Chiral XY chain with a biquadratic coupling in the potential 1.5(1 − cos x) + 0.4(1 − cos 3x)

An infinite classical chain has planar spins at angles xᵢ, and H = Σ [W(xᵢ₊₁ − xᵢ) + V(xᵢ)], with W(d) = 1 − cos(d − a) + 0.2(1 − cos 2d) and V(x) = 1.5(1 − cos x) + 0.4(1 − cos 3x). Bound the least energy per site, E₀, over all configurations and mean twists, for a = 40°, 70°, 100°, 125°, 145° and 170°.

Bounds are rounded outwards (lower ones down, upper ones up). Gaps come from the printed bounds.

Give the link from x to y the energy W(y − x) + (V(x) + V(y))/2 + u(y) − u(x). For any bounded u the last two terms telescope, so the cheapest link bounds E₀ from below. The symmetry (x, y) → (−y, −x) allows an odd u, so take u = Σ bₘ sin mx, with m = 1 to n. A linear program chooses the bₘ, and interval arithmetic on a refined grid, with a bound on the curvature between its points, proves each minimum. By periodicity only |y − x − a| ≤ π matters.

For a = 40°, the trial state, from a search of periodic ones, has every x = 0°. It gives E₀ ≤ 0.23396. With u = 0 a cheapest link runs from about −6° to 6°, and changes sin x by 0.21, which a chain cannot do on average. Percentages are relative to the upper bound.

n | bₘ | lower bound | gap
0 | – | 0.1618 | 31%
1 | 0.65 | 0.23394 | 0.0085%

For a = 70°, the trial state has every x = 0°. It gives E₀ ≤ 0.65798, while states with mean steps of 51.4° and 60° lie 82% and 95% higher (such comparisons use unrounded energies, and omit rivals with periods over 7 sites, which can lie closer or slightly lower). With u = 0 a cheapest link runs from about −11° to 11°, and changes sin x by 0.38.

n | bₘ | lower bound | gap
0 | – | 0.479 | 27%
1 | 0.95 | 0.65795 | 0.0046%

For a = 100°, the trial state has every x = 0°. It gives E₀ ≤ 1.17365, while states with mean steps of 51.4° and 60° lie 19% and 22% higher. With u = 0 a cheapest link runs from about −15° to 15°, and changes sin x by 0.52.

n | bₘ | lower bound | gap
0 | – | 0.926 | 21%
1 | 0.679 | 1.1494 | 2.1%
2 | 0.72, 0.13 | 1.17364 | 0.00085%

For a = 125°, the trial state has every x = 0°. It gives E₀ ≤ 1.57358, while states with mean steps of 51.4° and 60° lie 3.1% and 3.6% higher. With u = 0 a cheapest link runs from about −16° to 16°, and changes sin x by 0.55.

n | bₘ | lower bound | gap
0 | – | 1.355 | 14%
1 | 0.35 | 1.4984 | 4.8%
2 | 0.363, 0.176 | 1.56978 | 0.24%
3 | 0.38, 0.18, 0.02 | 1.57345 | 0.0083%

For a = 145°, the trial state takes x = 0°, 130.9°, 334.4°, 462.8°, 617.2°, 745.6°, 949.1° and repeats 1080° further on, a mean step of 154.3°. It gives E₀ ≤ 1.74756, while states with mean steps of 144° and 120° lie 0.43% and 1.6% higher. With u = 0 a cheapest link runs from about −118° to 15°, and changes sin x by 1.1.

n | bₘ | lower bound | gap
0 | – | 1.423 | 19%
1 | 0.2 | 1.631 | 6.7%
2 | 0.1704, −0.0853 | 1.645 | 5.9%
3 | 0.186, −0.105, 0.053 | 1.6929 | 3.1%
5 | not listed | 1.7340 | 0.78%
8 | not listed | 1.74720 | 0.021%

For a = 170°, the trial state takes x = 22.2°, 232° and repeats 360° further on, a mean step of 180°. It gives E₀ ≤ 1.64942, while states with mean steps of 154.3° and 144° lie 4.4% and 6.1% higher. With u = 0 a cheapest link runs from about −126° to 20°, and changes sin x by 1.2.

n | bₘ | lower bound | gap
0 | – | 1.5573 | 5.6%
1 | 0.0736 | 1.64032 | 0.55%
2 | 0.06, −0.06 | 1.64442 | 0.30%
3 | 0.090, −0.109, −0.036 | 1.64846 | 0.058%

The lower bounds took 4 s.